Lowest level of a polyomino of 17 squares with free, hard and attractive walls

· A · · · · ·
B C D · E F G
H I J K L · ·
M N O P Q · ·

In the union of these 17 unit squares, a particle has the energy ∫|∇ψ|² + ∮αψ², so that ∂ψ/∂n + αψ = 0 on the boundary. Here α = −1.5 along the top of D, the right of LQ and the top of EFG; α = ∞ (hard, ψ = 0) along the top of K, the left of E and the right of G; and α = 0 (free, or Neumann) on every other wall. Bound the lowest eigenvalue λ, in the continuum, and decide its sign. Which shared edges matter most to the lower bound?

Bounds are rounded outwards (lower ones down, upper ones up). Gaps and losses come from the printed numbers.

Along a straight run of squares, the energy per unit probability is at least the lowest level of an interval with the same length and end coefficients.

direction | runs | length | α at the ends | level ≥
along x | A | 1 | 0, 0 | 0
along x | BCD | 3 | 0, 0 | 0
along x | EFG | 3 | ∞, ∞ | 1.096
along x | HIJKL, MNOPQ | 5 | −1.5, 0 | −2.251
along y | ACIN | 4 | 0, 0 | 0
along y | BHM | 3 | 0, 0 | 0
along y | DJO, ELQ | 3 | −1.5, 0 | −2.252
along y | F, G | 1 | −1.5, 0 | −2.631
along y | KP | 2 | 0, ∞ | 0.616

No square's two runs are cheaper than J's, so slicing gives λ ≥ −4.503.

From above, try a piecewise bilinear ψ with these corner values:

 ·  0  0  ·  ·  ·  ·  ·
 0  0  0  0  0  4  4  0
 0  0  0  0  0  4  1  0
 0  0  0  1  3 14  ·  ·
 0  0  0  1  4 18  ·  ·

Summed over A to Q, ∫|∇ψ|² = (0 + 0 + 0 + 0 + 96 + 36 + 60 + 0 + 0 + 4 + 34 + 640 + 0 + 0 + 6 + 40 + 984)/6 = 950/3 and ∫ψ² = (0 + 0 + 0 + 0 + 192 + 396 + 84 + 0 + 0 + 4 + 52 + 1300 + 0 + 0 + 12 + 202 + 3912)/36 = 3077/18. The integral of ψ² is 1120/3 where α = −1.5. So λ ≤ −4380/3077 ≤ −1.423.

Hersch's method gives each shared edge its own number p, and adds p∫ψ² over that edge to the energy on one side and −p∫ψ² on the other, which changes nothing in total. Each square then separates into intervals with these Robin coefficients at their ends (α at walls), and λ is at least the lowest square's level. The table gives each interval's two coefficients and its ground state, with rounded constants and coordinates measured within the square, and adds up the exact levels, each rounded down.

square | x ends: ground state | y ends: ground state | level ≥
A | (0, 0): 1 | (−1.2, 0): cosh(1.37(1−y)) | −1.869
B | (0, −1.07): cosh(1.26x) | (−0.26, 0): cosh(0.533(1−y)) | −1.583 − 0.285 = −1.868
C | (1.07, −1.69): cosh(1.72x + 0.73) | (0.19, 1.2): cos(1.04y − 0.18) | −2.944 + 1.078 = −1.866
D | (1.69, 0): cos(1.03(1−x)) | (−0.57, −1.5): cosh(1.71y − 0.35) | 1.051 − 2.925 = −1.874
E | (∞, −0.15): sin(1.47x) | (−1.56, −1.5): cosh(2.01(1−y) − 0.97) | 2.158 − 4.026 = −1.868
F | (0.15, 0.73): cos(0.869x − 0.17) | (0, −1.5): cosh(1.62y) | 0.755 − 2.631 = −1.876
G | (−0.73, ∞): sin(0.876(1−x)) | (0, −1.5): cosh(1.62y) | 0.767 − 2.631 = −1.864
H | (0, −1.27): cosh(1.43x) | (−0.07, 0.26): cos(0.402y + 0.17) | −2.033 + 0.161 = −1.872
I | (1.27, −1.16): sinh(1.15x + 1.5) | (−0.32, −0.19): cosh(0.733(1−y) − 0.27) | −1.319 − 0.538 = −1.857
J | (1.16, −1.16): exp(1.16x) | (−0.68, 0.57): cosh(0.718(1−y) + 1.1) | −1.346 − 0.516 = −1.862
K | (1.16, −1.82): cosh(1.84x + 0.74) | (−0.43, ∞): sin(1.24(1−y)) | −3.389 + 1.527 = −1.862
L | (1.82, −1.5): sinh(1.48x + 1.1) | (−0.43, 1.56): sin(0.576(1−y) + 0.35) | −2.204 + 0.331 = −1.873
M | (0, −1.23): cosh(1.39x) | (0, 0.07): cos(0.262y) | −1.938 + 0.068 = −1.870
N | (1.23, −1.45): cosh(1.46x + 1.2) | (0, 0.32): cos(0.537y) | −2.142 + 0.288 = −1.854
O | (1.45, −1.55): cosh(1.55x + 1.7) | (0, 0.68): cos(0.742y) | −2.418 + 0.550 = −1.868
P | (1.55, −1.5): sinh(1.50x + 2.0) | (0, 0.43): cos(0.612y) | −2.243 + 0.374 = −1.869
Q | (1.5, −1.5): exp(1.5x) | (0, 0.43): cos(0.612y) | −2.250 + 0.374 = −1.876

Hence λ ≥ −1.876, set by F and Q. Subdividing tightens this. Each row below uses the optimal p on its grid for the lower bound, and Rayleigh–Ritz with piecewise biquadratic functions for the upper one. The best trial state's kinetic energy is 2.55. Graded parts grow as 1:3:5:… from both ends.

parts per side | numbers p | functions | lower | upper | gap/kinetic energy | time
1 | 22 | 85 | −1.874 | −1.818 | 2.2% | 10 ms
2 equal | 112 | 307 | −1.861 | −1.834 | 1.1% | 20 ms
4 graded | 496 | 1159 | −1.8468 | −1.8396 | 0.28% | 70 ms
8 graded | 2080 | 4495 | −1.8426 | −1.8405 | 0.082% | 0.2 s
16 graded | 8512 | 17695 | −1.84121 | −1.84065 | 0.022% | 1.5 s

The attraction pulls λ below zero, which the bilinear trial state is the first to prove.

The undivided squares give −1.874 with optimal p. Here one edge at a time is held at p = 0, a plain Neumann cut, and the others are re-optimized.

edge | size of its best p | λ ≥ | loss
E–L | 1.56 | −2.208 | 0.334
L–Q | 0.43 | −2.202 | 0.328
C–D | 1.69 | −2.144 | 0.270
P–Q | 1.50 | −2.101 | 0.227
F–G | 0.73 | −2.054 | 0.180
E–F | 0.15 | −2.014 | 0.140
K–L | 1.82 | −1.970 | 0.096
O–P | 1.55 | −1.886 | 0.012
K–P | 0.43 | −1.878 | 0.004
J–K | 1.16 | −1.875 | 0.001
N–O | 1.46 | −1.874 | <0.001
J–O | 0.69 | −1.874 | <0.001
I–J | 1.16 | −1.874 | <0.001
D–J | 0.57 | −1.874 | <0.001

No other edge costs more than the last row.